A one-dimensional cluster ABC with contact forces

The real line holds one particle A of mass 2, one particle B of mass 1 and a fixed centre C. H = Σpᵢ²/2mᵢ + Σgᵢⱼδ(xᵢ − xⱼ) over three pairs (ħ = 1), where g(AB) = −2, g(AC) = −2 and g(BC) = −1. Is ABC stable, and where is the bottom E of its spectrum?

Decimal bounds, including those on the margin of stability, are rounded outwards (lower ones down, upper ones up). Percentages come from the printed bounds.

A pair of reduced mass μ has the cusp exp(−κ|x|), with κ = −μg: κ(AB) = 2 × 2/3 = 4/3, κ(AC) = 2 × 2 = 4 and κ(BC) = 1 × 1 = 1. So AB is bound at −½ × 4/3 × 2 = −4/3, AC is bound at −½ × 4 × 2 = −4 and BC is bound at −½ × 1 × 1 = −1/2.

Share each particle's kinetic energy equally among its attractive pairs (two for A, two for B), which then have reduced masses μ(AB) = 4/3, μ(AC) = 4 and μ(BC) = 2. That gives E ≥ −Σμg²/2 = −35/3 ≥ −11.6667.

Barta: E is at least the least Hψ/ψ of any positive ψ. The product ψ of the three cusps cancels every δ, and decays in each gap at the rate a = Σκ of the pairs spanning it. With vᵢ = −∂ᵢ ln ψ/mᵢ, the three orderings up to reflection have
ordering | a | v | Hψ/ψ = −Σ½mv² | probability
ABC | 16/3, 5 | −8/3, 1/3, 0 | −64/9 − 1/18 = −43/6 | 7/38
ACB | 16/3, 7/3 | −8/3, 0, 7/3 | −64/9 − 49/18 = −59/6 | 15/38
BAC | 7/3, 5 | −7/3, −4/3, 0 | −49/18 − 16/9 = −9/2 | 8/19
The least value, in ACB, proves E ≥ −59/6 ≥ −9.8334. The probabilities go as 1/Πa, and averaging gives E ≤ −809/114 ≤ −7.0964.

The v need not be a gradient. Squaring ∂ᵢ + mᵢvᵢ proves E ≥ −max Σ½mv² whenever the separation speeds of two neighbours, before and after their exchange, add up to at least −2g: 4 for AB, 4 for AC and 2 for BC. The centre C keeps v = 0. The optimum rounds to this, with v reversed and negated in mirror images.
ordering | v | Σ½mv²
ABC | −2.71, 0.07, 0 | 7.34655
ACB | −2.28, 0, 2.07 | 7.34085
BAC | −2.94, −1.72, 0 | 7.2802
In ACB, for instance, AC has 2.28 + 1.72 = 4 with CAB and CB has 2.07 − 0.07 = 2 with ABC. Hence E ≥ −7.34655.

For an upper bound, let the rate in a gap depend freely on the two groups that it separates: a = 5.1 for A–BC, 2.4 for B–AC and 5.4 for C–AB.
ordering | probability, rounded to sum to 1 | v | Σ½mv² | contacts Σga
ABC | 0.1860 | −2.55, −0.3, 0 | 6.548 | −10.2 − 5.4 = −15.6
ACB | 0.4186 | −2.55, 0, 2.4 | 9.383 | −10.2 − 2.4 = −12.6
BAC | 0.3954 | −2.4, −1.5, 0 | 5.130 | −4.8 − 10.8 = −15.6
The unrounded entries give E ≤ −7.1703, and sums of 3, 8 and 24 such functions give −7.1922, −7.2335 and −7.2403 (0.69 s).

Against E ≤ −7.2403, relative gaps are 61% for shared kinetic energy, 36% for Barta and 1.1% for the unrounded v, whose bound is −7.3214 (8 ms). Uncertified, the optimum's multipliers (and the trial state) give probability 0.476 (0.448) to ACB, 0.339 (0.370) to BAC and 0.185 (0.182) to ABC, while ⟨δ⟩ is 2.00 (1.94) for AB, 4.34 (4.30) for AC and 1.97 (2.00) for BC.

Thresholds are −4 for B + AC, −4/3 for C + AB and −1/2 for A + BC. So ABC is stable, by at least 3.2403 and at most 3.3214, against B + AC.